Weighted cluster bounds for the spinless t–V model on the square lattice at n = 1/2

Spinless fermions move on an infinite two-dimensional lattice. The bond vectors, in the lattice basis, are (1,0), (0,1). Each site has four bonds.

  H = Σ_bonds [−t T_ij + V q_i q_j],

with T_ij = c†_i c_j + h.c. and q_i = n_i − ½. Here t = 1 and V = 1. There are n = 1/2 fermions per site, and e is the ground-state energy per site. How well do clusters of 2 to 14 sites bound e from below?

Bounds are rounded outwards (lower ones down, upper ones up). Unless stated otherwise, gaps and percentages come from the printed numbers.

Single bonds. First write H as a sum of two-site operators h.
  2 per cell: h = −T_12 + q_1 q_2. With N = 0 to 2 fermions the lowest levels are 0.25, −1.25 and 0.25.
The minima add, so e ≥ 2 × (−1.25) = −2.5000.

Upper bounds come from trial states. Uncorrelated sites, filled at random, have energy 0. A Hartree–Fock state in a doubled cell (densities that differ by up to 0.62 on equivalent sites) gives e ≤ −0.9564. Separate strips holding 9/10 of the bonds, in matrix-product states of bond dimension 50, give e ≤ −0.9073. A gap is the distance from a lower bound to −0.9564, relative to the energy 0.9564 gained over the uncorrelated sites.

Anderson's clusters. Averaging a ground state over the lattice's symmetries keeps its energy and gives equivalent terms equal means. So if a cluster operator h has the same total coefficient, for each type of term, as one cell of H, then e = ⟨h⟩, which is at least the lowest level λ of h over all sectors of particle number. Particle–hole symmetry makes a chemical potential unnecessary. A cluster's means refer to the lowest state of h, or to a mixture if there are several. The table gives the lower bound on e when each total is shared equally, and when the shares are optimized. Sites are named by position, so 10 is the site at (1,0).
row | sites | shape | bonds | largest sector | equal weights | optimized | gap | seconds
(a) | 00 01 10 | path | 2 | 3 | −1.6862 | −1.6862 | 76% | <0.1
(b) | 00 01 10 11 | 4-ring | 4 | 6 | −1.2808 | −1.2808 | 34% | <0.1
(c) | 00 01 02 11 | star | 3 | 6 | −1.3686 | −1.3686 | 43% | <0.1
(d) | 00 01 02 10 11 | 4-ring, one dangling site | 5 | 10 | −1.3317 | −1.2389 | 30% | <0.1
(e) | 01 10 11 12 21 | star | 4 | 10 | −1.1931 | −1.1931 | 25% | <0.1
(f) | 00 01 02 10 11 12 | two 4-rings | 7 | 20 | −1.3115 | −1.2037 | 26% | <0.1
(g) | 01 02 10 11 12 21 | 4-ring, two dangling sites | 6 | 20 | −1.2511 | −1.1715 | 22% | 0.1
(h) | 00 01 02 10 11 12 21 | two 4-rings, one dangling site | 8 | 35 | −1.2731 | −1.1572 | 21% | 0.2
(i) | 00 01 02 10 11 12 20 21 | three 4-rings | 10 | 70 | −1.2088 | −1.1120 | 16% | 0.3
(j) | 01 02 10 11 12 13 21 22 | two 4-rings, two dangling sites | 9 | 70 | −1.3177 | −1.1563 | 21% | 0.2
(k) | 00 01 02 10 11 12 20 21 22 | four 4-rings | 12 | 126 | −1.1552 | −1.0812 | 13% | 0.1
(l) | 01 02 03 10 11 12 13 21 22 | three 4-rings, one dangling site | 11 | 126 | −1.2179 | −1.1072 | 16% | 0.6
(m) | 01 02 03 10 11 12 13 21 22 23 | four 4-rings, one dangling site | 13 | 252 | −1.1540 | −1.0741 | 12% | 0.6
(n) | 01 02 10 11 12 13 20 21 22 31 | three 4-rings, two dangling sites | 12 | 252 | −1.2013 | −1.0954 | 15% | 0.5
(o) | 00 01 02 03 10 11 12 13 20 21 22 23 | six 4-rings | 17 | 924 | −1.1537 | −1.0631 | 11% | 1
(p) | 01 02 03 10 11 12 13 14 21 22 23 32 | four 4-rings, three dangling sites | 15 | 924 | −1.1262 | −1.0530 | 10% | 1
(q) | 01 02 03 10 11 12 13 20 21 22 23 30 31 32 | seven 4-rings | 20 | 3432 | −1.1140 | −1.0334 | 8.1% | 4
(r) | 01 02 03 10 11 12 13 14 20 21 22 23 31 32 | six 4-rings, one dangling site | 19 | 3432 | −1.1363 | −1.0384 | 8.6% | 23
With equal weights (d), (f), (g), (h), (i), (j), (l), (n) and (r) each lose to some smaller cluster. Optimized, (i) with 8 sites beats every equal-weight row. At equal size, optimized (e) beats (d), (g) beats (f) and (p) beats (o) despite having fewer bonds.

Number the sites as listed, from 1. Row (d) has bonds 12 14 23 25 45. Its optimized weights round to
  h = −0.91(T_12 + T_25)/2 − 0.86(T_14 + T_45)/2 − 0.23 T_23 + 1.78(q_1 q_2 + q_2 q_5)/2 + 0.41(q_1 q_4 + q_4 q_5)/2 − 0.19 q_2 q_3.
With 0, 1, 2, … fermions the lowest levels are about 0.50, −0.98, −1.239, −1.239, −0.98, 0.50. The proved minimum gives e ≥ −1.2389.

Row (f) has bonds 12 14 23 25 36 45 56. Its optimized weights round to
  h = −0.95(T_12 + T_23 + T_45 + T_56)/4 − 0.53(T_14 + T_36)/2 − 0.52 T_25 + 1.63(q_1 q_2 + q_2 q_3 + q_4 q_5 + q_5 q_6)/4 − 0.23(q_1 q_4 + q_3 q_6)/2 + 0.6 q_2 q_5.
The levels are about 0.50, −0.85, −1.10, −1.204, −1.10, −0.85, 0.50. The proved minimum gives e ≥ −1.2039. A separate certificate, not shown, has less rounded coefficients, and its own minimum over all particle numbers gives −1.2037.

Row (g) has bonds 12 14 25 34 45 46. Its optimized weights round to
  h = −0.13(T_12 + T_25)/2 − 0.87(T_14 + T_45)/2 − (T_34 + T_46)/2 − 0.1(q_1 q_2 + q_2 q_5)/2 + 1.61(q_1 q_4 + q_4 q_5)/2 + 0.49(q_3 q_4 + q_4 q_6)/2.
The levels are about 0.50, −1.168, −1.171, −1.143, −1.171, −1.168, 0.50. The proved minimum gives e ≥ −1.1715.

Row (k) has bonds 12 14 23 25 36 45 47 56 58 69 78 89. In its certificate, h is the sum over rows of the coefficient times the average of the operators.
operators | equal share | mean at equal shares (uncertified) | optimized coefficient, rounded
T_ij, total −2:
  T_12, T_14, T_23, T_36, T_47, T_69, T_78, T_89 | 2/3 | 0.52 | −0.86
  T_25, T_45, T_56, T_58 | 1/3 | 0.31 | −1.14
q_i q_j, total 2:
  q_1 q_2, q_1 q_4, q_2 q_3, q_3 q_6, q_4 q_7, q_6 q_9, q_7 q_8, q_8 q_9 | 2/3 | −0.14 | 0
  q_2 q_5, q_4 q_5, q_5 q_6, q_5 q_8 | 1/3 | −0.11 | 2
The levels are about 0.50, −0.82, −0.93, −1.056, −1.081, −1.081, −1.056, −0.93, −0.82, 0.50. The proved minimum gives e ≥ −1.0812. Equal weights let ⟨T_12⟩ exceed ⟨T_25⟩ by 0.21, and the optimum brings both to about 0.43.

Reweighting (k) gains 0.0740, or 37% of its gap at equal weights. By the unrounded bounds of separate runs, reweighting only T_ij gives 53% of that gain and only q_i q_j gives 40%.

The gap 0.1248 of (k) splits among the terms of H by the difference of their uncertified means:
term | coefficient per site | mean in the bound | in the best trial state | part of the gap
T_ij | −2 | 0.43121 | 0.35046 | 0.162
q_i q_j | 2 | −0.10936 | −0.12778 | −0.037

Result: −1.0334 ≤ e ≤ −0.9564, a gap of 8.1%. The lower bound comes from row (q), by a separate certificate that is not shown.